A moment bootstrap for the spinless t–V model on the square-octagon lattice at n = 1/2

Spinless fermions move on an infinite two-dimensional lattice with sites A, B, C and D in each cell. Each cell's bonds, with the far end's cell offset in brackets, are of two types:
  α (in squares): A–B, A–D, B–C, C–D, with t = 1, V = 2
  β (between squares): A–C(1,0), B–D(0,1), with t = 0.5, V = 1
Each site has three bonds.

  H = Σ_bonds [−t T_ij + V q_i q_j],

with T_ij = c†_i c_j + h.c. and q_i = n_i − ½. There are n = 1/2 fermions per site, or 2 per cell, and e is the ground-state energy per site. Which families of operators raise the lower bound on e most?

Bounds on e are rounded outwards (lower ones down, upper ones up), and a tiny safety margin can shift even round values. Gaps and percentages come from the rounded bounds.

For any operators O_a, the matrix ⟨O_a† O_b⟩ is positive semidefinite. The expectation values (moments) of a ground state averaged over the symmetries of H, particle–hole included, obey this. So the least energy of all symmetric moments that do, and that have the given density, is a lower bound, which a sum of squares certifies. Sites are named by position, so B10 is site B of cell (1,0). The equation of motion
  [c(A00), H] = −[c(B00) + c(D00)] − 0.5 c(C10) + 2 [q(B00) + q(D00)] c(A00) + q(C10) c(A00)
suggests which O to try.

Positive density matrices on single bonds, kept throughout, give e ≥ −1.8751. At that optimum the amplitudes g = ⟨c†_i c_j⟩ around a site have Σg² = 3 × 0.500² ≈ 0.750, above Pauli's limit ⟨n⟩(1 − ⟨n⟩) = 0.500 × 0.500 ≈ 0.250. Operators are taken from windows: those of radius 0 to 6, counted in bonds, around the site A00 hold 1, 4, 9, 17, 28, 41 and 57 sites. Taking as O every c_i and c†_i in the largest window gives −1.2282. With windows of radius 0, 1, 2, 3, 5 and 6 this bound is −1.8751, −1.3751, −1.2588, −1.2388, −1.2314 and −1.2282.

Upper bounds come from trial states. Uncorrelated sites, filled at random, have energy 0. A Hartree–Fock state in a doubled cell (densities that differ by up to 0.77 on equivalent sites) gives e ≤ −0.9042. Separate strips holding 11/12 of the bonds, in matrix-product states of bond dimension 50, give e ≤ −0.8815. A gap is the distance from a lower bound to −0.9042, relative to the energy 0.9042 gained over the uncorrelated sites.

Each round now tries every remaining family and keeps the best. One-site operators fill the window of radius 6, and the others that of radius 5, which has 51 bonds. Here a pair i, j is a bond; l is two bonds from i. Adjoints are included. The 7-site ρ is the density matrix of the sites A00 B00 C00 D00 A01 C01 D01. A ground state also has ⟨[H, O]⟩ = 0, which is tried for number-conserving O of low degree whose equation needs no new moments. Trials above a size limit were skipped. Each entry is the rise of the rounded lower bound, in percent of the distance 0.3240 from −1.2282 to the upper bound, and 0 stands for anything under 0.05.
family | new moments at first | round 1 | round 2 | round 3 | round 4
{n_i, c†_i c_j} | 247 | 59.3 | 2.3 | 0.4 | kept
c_i c_j | 88 | 0 | 0 | 0 | 0
q_i c_j | 276 | 84.0 | 3.2 | kept | kept
q_i q_j | 88 | 0 | 0 | 0 | 0
c†_i c_l | 398 | 0 | 0 | 0 | not tried
c_i c_l | 202 | 0 | 0 | 0 | 0
q_i c_l | 516 | 0 | 2.2 | not tried | not tried
7-site ρ | 407 | 91.5 | kept | kept | kept
⟨[H, O]⟩ = 0 | 0 | no equations | 0 | 0.2 | 0.3
Once 7-site ρ is in, the gain from q_i c_l grows from 0% to 2.2%. Most of what q_i c_j offered in round 1 is also supplied by 7-site ρ. Most of what {n_i, c†_i c_j} offered in round 1 is also supplied by 7-site ρ.

In the ladder each row adds to those above it. The last columns are some uncertified means at one optimum. Sums and limits use their unrounded values.
added | moments | largest matrix | seconds for this solve alone | lower bound | gap | T_ij on α | q_i q_j on α | T_ij on β | q_i q_j on β | Σg² | Pauli's limit
bonds only | 4 | 2 | <0.1 | −1.8751 | 107% | 1.000 | −0.250 | 1.000 | −0.250 | 0.750 | 0.250
c_i | 39 | 57 | <0.1 | −1.2282 | 36% | 0.481 | −0.250 | 0.489 | −0.250 | 0.175 | 0.250
7-site ρ | 446 | 57 | 0.3 | −0.9318 | 3.1% | 0.421 | −0.169 | 0.376 | −0.157 | 0.124 | 0.250
q_i c_j | 700 | 159 | 1 | −0.9214 | 1.9% | 0.412 | −0.179 | 0.290 | −0.158 | 0.106 | 0.250
{n_i, c†_i c_j} | 928 | 160 | 3 | −0.9200 | 1.7% | 0.414 | −0.179 | 0.277 | −0.157 | 0.105 | 0.250
⟨[H, O]⟩ = 0 | 928 | 160 | 3 | −0.9191 | 1.6% | 0.416 | −0.179 | 0.275 | −0.154 | 0.105 | 0.250

From the bound −0.9191 after round 4, leaving out 7-site ρ costs 0.0298; c_i costs 0.0050; q_i c_j costs 0.0050; {n_i, c†_i c_j} costs 0.0016; ⟨[H, O]⟩ = 0 costs 0.0009.

The gap 0.0149 of the best bound splits among the terms of H by the difference of their uncertified means:
term | coefficient per site | mean in the bound | in the best trial state | part of the gap
T_ij on α bonds | −1 | 0.41573 | 0.40363 | 0.0121
q_i q_j on α bonds | 2 | −0.17867 | −0.18749 | −0.0176
T_ij on β bonds | −0.25 | 0.27515 | 0.19070 | 0.0211
q_i q_j on β bonds | 0.5 | −0.15436 | −0.15585 | −0.0007

Result: −0.9191 ≤ e ≤ −0.9042, a gap of 1.6%.